Weighted clusters for the transverse-field Ising antiferromagnet on the breathing pyrochlore lattice, J = (0.4, 1), h = 0.8

Spins 1/2 with Pauli matrices X, Y, Z sit on the infinite breathing pyrochlore lattice. Its 3D cell has four sites (A1 to A4), and A2(0,0,1) is A2 shifted by (0,0,1) cells. Each cell's twelve bonds form two symmetry classes:
class 1, J₁ = 0.4: A1–A2, A1–A3, A1–A4, A2–A3, A2–A4, A3–A4 (making tetrahedra)
class 2, J₂ = 1: A1–A2(0,0,1), A1–A3(0,−1,0), A1–A4(−1,0,0), A2–A3(0,−1,−1), A2–A4(−1,0,−1), A3–A4(−1,1,0) (making tetrahedra)
H = Σ J ZᵢZⱼ − h Σ Xᵢ counts each bond once, with h = 0.8. Bound the ground-state energy per site, e.

Bounds are rounded outwards (lower ones down, upper ones up). Unless stated otherwise, gaps and percentages come from the printed numbers.

Let z₁, z₂ be the means of ⟨ZZ⟩ over each class and x that of ⟨X⟩ over the sites. Then e = 0.6 z₁ + 1.5 z₂ − 0.8 x. A site's X term anticommutes with its half of its bonds, of norm 2.1. Their squares add, so e ≥ −√(0.8² + 2.1²) ≥ −2.2473.

Any state bounds e from above. These repeat a unit along the given cell vectors, perhaps with commuting or disjoint gates on top, so that interval arithmetic can evaluate them on the infinite lattice.
optimized unit | repeated by | e ≤
four unentangled spins | (1,0,0) (0,1,0) (0,0,1) | −0.9285
four spins with 12 commuting gates exp(−iθSᶻSᶻ), one a bond, in local axes | (1,0,0) (0,1,0) (0,0,1) | −1.0391
one 16-site cluster | (1,0,0) (1,−2,0) (0,1,2) | −1.0245
one 16-site cluster joined by four 4-site gates | (1,0,0) (1,−1,1) (0,2,2) | −1.0527

For Anderson's cluster bound, spread one cell's total couplings, 2.4 for z₁, 6 for z₂ and −3.2 for x, over the matching terms in a cluster, to make an operator W. Averaged over its symmetry copies, ⟨W⟩ = 4e in the ground state, so e ≥ λ/4 for its lowest eigenvalue λ. The weights can be tuned, and other terms added with weights that cancel over equivalent places, since neither changes that average. These are six of 45 clusters tried with tuned weights, each the best trade-off of bound and simplicity in its size range, except V, picked as a weaker contrast:
I, a class-1 triangle with two of its ten neighbours: A1, A2, A4, A1(0,0,−1), A4(−1,0,−1)
II, A1 with its six neighbours: A1, A2, A3, A4, A2(0,0,1), A3(0,−1,0), A4(−1,0,0)
III, A1 with its six neighbours and two further sites: A1, A2, A3, A4, A2(0,0,1), A3(0,−1,0), A4(−1,0,0), A3(0,0,1), A4(0,0,1)
IV, a class-2 bond with its eight neighbours: A1, A2(0,0,1), A3(0,−1,0), A4(−1,0,0), A2, A1(0,0,1), A3, A4, A3(0,0,1), A4(0,0,1)
V, A1 with its six neighbours and three further sites: A1, A2, A3, A4, A2(0,0,1), A3(0,−1,0), A4(−1,0,0), A1(−1,0,0), A1(0,−1,0), A1(0,0,1)
VI, A1 with three of its six neighbours and nine further sites: A1, A2(0,0,1), A3(0,−1,0), A4(−1,0,0), A1(−1,0,0), A1(0,−1,0), A1(0,0,1), A2(−1,0,0), A2(0,−1,0), A3(−1,0,0), A3(0,0,1), A4(0,−1,0), A4(0,0,1)

The table has certified lower bounds on e, with the number of free weights in brackets. The gap is from a row's best bound to the best trial state's energy, relative to that energy's magnitude, 1.0527.
cluster | sites | bonds by class | equal weights | tuned weights | added pair terms | added three-site terms | gap | seconds
I | 5 | 3+3 | −1.2832 | −1.2423 (4) | −1.2281 (8) | −1.2277 (12) | 17% | 0.1
II | 7 | 6+6 | −1.1395 | −1.0958 (4) | −1.0779 (8) | −1.0773 (18) | 2.3% | 0.3
III | 9 | 9+6 | −1.1679 | −1.0921 (13) | −1.0777 (47) | −1.0765 (229) | 2.3% | 46
IV | 10 | 12+6 | −1.1670 | −1.0832 (8) | −1.0730 (27) | −1.0716 (111) | 1.8% | 24
V | 10 | 9+6 | −1.2050 | −1.0932 (6) | −1.0779 (18) | −1.0769 (63) | 2.3% | 19
VI | 13 | 18+6 | −1.1912 | −1.0773 (7) | −1.0720 (30) | not run | 1.8% | 73
On IV, tuned weights close 73% of the gap from −1.1670, added pair terms 8.9% and added three-site terms 1.2%.

Number the sites of IV from 1 to 10. Each row's terms share its weight evenly.
for | terms | equal weight | mean in a ground state of that W | tuned weight
z₁ | 1–5, 2–6 | 0.4 | −0.185 | 0.615
z₁ | 1–7, 1–8, 2–9, 2–10 | 0.8 | −0.185 | 1.231
z₁ | 5–7, 5–8, 6–9, 6–10 | 0.8 | −0.141 | 0.369
z₁ | 7–8, 9–10 | 0.4 | −0.141 | 0.185
z₂ | 1–2 | 1 | −0.285 | 1.279
z₂ | 1–3, 1–4, 2–3, 2–4 | 4 | −0.278 | 4.002
z₂ | 3–4 | 1 | −0.276 | 0.719
x | 1, 2 | −0.64 | 0.608 | −2.646
x | 3, 4 | −0.64 | 0.648 | −0.542
x | 5, 6 | −0.64 | 0.939 | −0.004
x | 7, 8, 9, 10 | −1.28 | 0.939 | −0.008
Equal weights let x be 0.608 on site 1 but 0.939 on the equivalent site 7. Tuning gives these two terms the weights −1.3 and −0.0020, and both means become 0.804 in a mixture of the tuned W's lowest states. With these rounded weights, interval Cholesky factorization proves W ≥ −4.3328, so e ≥ −1.0832.

That optimum still tells apart operators that the lattice makes equivalent. Added terms equalize the sets (a), (b) and (c) in turn, each the best of up to four tried, using seven of the 19 further free weights.
set | added terms | mean just before its turn | weight
(a) | Y₁Y₂ | 0.266 | −0.282
(a) | Y₁Y₃, Y₁Y₄, Y₂Y₃, Y₂Y₄ | 0.291 | 0.054
(a) | Y₃Y₄ | 0.408 | 0.228
(b) | Y₁Y₉, Y₁Y₁₀, Y₂Y₇, Y₂Y₈ | −0.002 | 0.145
(b) | Y₃Y₅, Y₄Y₅, Y₃Y₆, Y₄Y₆ | −0.087 | −0.144
(b) | Y₃Y₈, Y₃Y₁₀, Y₄Y₇, Y₄Y₉ | −0.087 | −0.001
(c) | Y₁Y₅, Y₂Y₆ | 0.174 | 0.072
(c) | Y₁Y₇, Y₁Y₈, Y₂Y₉, Y₂Y₁₀ | 0.166 | −0.105
(c) | Y₅Y₇, Y₅Y₈, Y₆Y₉, Y₆Y₁₀ | 0.346 | 0.023
(c) | Y₇Y₈, Y₉Y₁₀ | 0.347 | 0.01
The eleven earlier weights are now 0.689, 1.141, 0.404, 0.166, 1.018, 4.006, 0.976, −2.415, −0.715, −0.063, −0.007. With this rounding, W ≥ −4.3034, so e ≥ −1.0759, a gain of 0.0073. With unrounded weights, the three steps bring 67%, 23% and 10% of the gain. The table's −1.0730 comes from a separate certificate, with all 27 free weights tuned to seven decimals.

The best lower bound is the table's entry for IV with added three-site terms, whose certificate isn't printed. So −1.0716 ≤ e ≤ −1.0527, which is 0.1242 to 0.1431 below the unentangled state's −0.9285. Diagonalizing 16 sites with periods (1,1,1) (1,−1,1) (1,−1,−1) gives an uncertified −1.0709.
uncertified mean | optimum of cluster IV | best trial state | difference × coefficient in e
z₁ | −0.1656 | −0.1271 | 0.0231
z₂ | −0.2156 | −0.2019 | 0.0206
x | 0.8111 | 0.8421 | −0.0248
The last column adds up to 0.0189, which is cluster IV's gap.

Retuning cluster IV, without added terms, at other values of h gives these bounds, beside its uncertified means:
h | e ≥ | z₁ | z₂ | x
0.2 | −0.7229 | −0.32 | −0.32 | 0.25
0.4 | −0.8022 | −0.28 | −0.28 | 0.54
0.6 | −0.9301 | −0.22 | −0.24 | 0.72
1 | −1.2494 | −0.17 | −0.20 | 0.85
1.2 | −1.4233 | −0.15 | −0.18 | 0.88
1.6 | −1.7852 | −0.12 | −0.16 | 0.92
Used as a trial state at another h, the original ground state has energy e + (−x)(h − 0.8), which can't be below that row's bound. Since e ≤ −1.0527, h = 1.6 gives x ≤ (−1.7852 + 1.0527)/(−0.8) ≤ 0.916 and h = 0.4 gives x ≥ (−0.8022 + 1.0527)/0.4 ≥ 0.626.